Free fermions in disguise: an open chain of ten spins with multi-spin terms

Each site has a spin ½ with Pauli matrices X, Y, Z, and a string is a product of these. Enclose the lowest eigenvalue E₀ of
  (a) H = −2X₁ − 2Z₁X₂ − Z₁Z₂X₃ − Z₂Z₃X₄ − 2Z₃Z₄X₅ − 3Z₄Z₅X₆ − Z₆X₇ − 2Z₇X₈ − 3Z₇Z₈X₉ − 2Z₇Z₈Z₉X₁₀
  (b) H = −X₁ − Z₁X₂ − Z₁Z₂X₃ − Z₂Z₃X₄ − Z₃Z₄X₅ − Z₄Z₅X₆ − Z₆X₇ − Z₇X₈ − Z₇Z₈X₉ − Z₇Z₈Z₉X₁₀
  (c) H = −3X₁ − 3Z₁X₂ − Z₁Z₂X₃ − 2Z₂Z₃X₄ − Z₃Z₄X₅ − 3Z₄Z₅X₆ − 3Z₆X₇ − 2Z₇X₈ − Z₇Z₈X₉ − 2Z₇Z₈Z₉X₁₀

Bounds, including intermediate ones, are rounded outwards (lower ones down, upper ones up). Percentages come from the rounded numbers as printed.

(a) A sum Σ aP of mutually anticommuting strings squares to Σ a², so it is at least −√(Σ a²). Splitting the terms into such groups,
  −2X₁ − 2Z₁X₂ − Z₁Z₂X₃ ≥ −√(4 + 4 + 1) = −3
  −Z₂Z₃X₄ − 2Z₃Z₄X₅ − 3Z₄Z₅X₆ ≥ −√(1 + 4 + 9) = −√14
  −Z₆X₇ − 2Z₇X₈ − 3Z₇Z₈X₉ − 2Z₇Z₈Z₉X₁₀ ≥ −√(1 + 4 + 9 + 4) = −3√2
and E₀ ≥ −3 − 3√2 − √14 ≥ −10.9843.

Among earlier terms, the j-th anticommutes with just those from number k on, where k = 1, 1, 2, 3, 4, 6, 7, 7, 7 for j = 2 to 10. As k never falls, the anticommutation graph is a unit interval graph, with no claw and no chordless cycle beyond triangles. By the theorem of Fendley and of Elman, Chapman and Flammia, the levels are then all the sums Σ ±ε, where the 1/ε² are the roots of Q(u), the sum over commuting subsets of terms of Π(−u·coefficient²). Let Qⱼ be Q for the first j terms. A subset either omits the j-th term or omits its neighbours. From Q₀ = 1,
  Q₁ = Q₀ − 4uQ₀ = 1 − 4u
  Q₂ = Q₁ − 4uQ₀ = 1 − 8u
  Q₃ = Q₂ − uQ₀ = 1 − 9u
  Q₄ = Q₃ − uQ₁ = 1 − 10u + 4u²
  Q₅ = Q₄ − 4uQ₂ = 1 − 14u + 36u²
  Q₆ = Q₅ − 9uQ₃ = 1 − 23u + 117u²
  Q₇ = Q₆ − uQ₅ = 1 − 24u + 131u² − 36u³
  Q₈ = Q₇ − 4uQ₆ = 1 − 28u + 223u² − 504u³
  Q₉ = Q₈ − 9uQ₆ = 1 − 37u + 430u² − 1557u³
  Q₁₀ = Q₉ − 4uQ₆ = 1 − 41u + 522u² − 2025u³
So x = ε² is a root of x³ − 41x² + 522x − 2025:
  2.72 < ε < 2.73, where it goes from about −2.3 to 2.0
  3.71 < ε < 3.72, where it goes from about 0.0067 to −2.8
  4.45 < ε < 4.46, where it goes from about −0.46 to 6.3

Hence E₀ ≥ −2.73 − 3.72 − 4.46 = −10.91 and E₀ ≤ −10.880, with a gap of at least 5.44 to the next distinct level. Numerically (uncertified) E₀ ≈ −10.8860, so the first bound was 0.90% too low.

(b) Grouping the terms,
  −X₁ − Z₁X₂ − Z₁Z₂X₃ ≥ −√(1 + 1 + 1) = −√3
  −Z₂Z₃X₄ − Z₃Z₄X₅ − Z₄Z₅X₆ ≥ −√(1 + 1 + 1) = −√3
  −Z₆X₇ − Z₇X₈ − Z₇Z₈X₉ − Z₇Z₈Z₉X₁₀ ≥ −√(1 + 1 + 1 + 1) = −2
and E₀ ≥ −2 − 2√3 ≥ −5.4642.

From Q₀ = 1,
  Q₁ = Q₀ − uQ₀ = 1 − u
  Q₂ = Q₁ − uQ₀ = 1 − 2u
  Q₃ = Q₂ − uQ₀ = 1 − 3u
  Q₄ = Q₃ − uQ₁ = 1 − 4u + u²
  Q₅ = Q₄ − uQ₂ = 1 − 5u + 3u²
  Q₆ = Q₅ − uQ₃ = 1 − 6u + 6u²
  Q₇ = Q₆ − uQ₅ = 1 − 7u + 11u² − 3u³
  Q₈ = Q₇ − uQ₆ = 1 − 8u + 17u² − 9u³
  Q₉ = Q₈ − uQ₆ = 1 − 9u + 23u² − 15u³
  Q₁₀ = Q₉ − uQ₆ = 1 − 10u + 29u² − 21u³
So x = ε² is a root of x³ − 10x² + 29x − 21:
  1.04 < ε < 1.05, where it goes from about −0.067 to 0.16
  1.92 < ε < 1.93, where it goes from about 0.11 to −0.044
  2.28 < ε < 2.29, where it goes from about −0.0018 to 0.29

Hence E₀ ≥ −1.05 − 1.93 − 2.29 = −5.27 and E₀ ≤ −5.240, with a gap of at least 2.08 to the next distinct level. Numerically E₀ ≈ −5.2501, so the first bound was 4.1% too low.

(c) Grouping the terms,
  −3X₁ − 3Z₁X₂ − Z₁Z₂X₃ ≥ −√(9 + 9 + 1) = −√19
  −2Z₂Z₃X₄ − Z₃Z₄X₅ − 3Z₄Z₅X₆ ≥ −√(4 + 1 + 9) = −√14
  −3Z₆X₇ − 2Z₇X₈ − Z₇Z₈X₉ − 2Z₇Z₈Z₉X₁₀ ≥ −√(9 + 4 + 1 + 4) = −3√2
and E₀ ≥ −3√2 − √14 − √19 ≥ −12.3432.

From Q₀ = 1,
  Q₁ = Q₀ − 9uQ₀ = 1 − 9u
  Q₂ = Q₁ − 9uQ₀ = 1 − 18u
  Q₃ = Q₂ − uQ₀ = 1 − 19u
  Q₄ = Q₃ − 4uQ₁ = 1 − 23u + 36u²
  Q₅ = Q₄ − uQ₂ = 1 − 24u + 54u²
  Q₆ = Q₅ − 9uQ₃ = 1 − 33u + 225u²
  Q₇ = Q₆ − 9uQ₅ = 1 − 42u + 441u² − 486u³
  Q₈ = Q₇ − 4uQ₆ = 1 − 46u + 573u² − 1386u³
  Q₉ = Q₈ − uQ₆ = 1 − 47u + 606u² − 1611u³
  Q₁₀ = Q₉ − 4uQ₆ = 1 − 51u + 738u² − 2511u³
So x = ε² is a root of x³ − 51x² + 738x − 2511:
  2.21 < ε < 2.22, where it goes from about −6.6 to 7.1
  4.31 < ε < 4.32, where it goes from about 9.6 to −0.86
  5.23 < ε < 5.24, where it goes from about −17 to 3.6

Hence E₀ ≥ −2.22 − 4.32 − 5.24 = −11.78 and E₀ ≤ −11.750, with a gap of at least 4.42 to the next distinct level. Numerically E₀ ≈ −11.7722, so the first bound was 4.9% too low.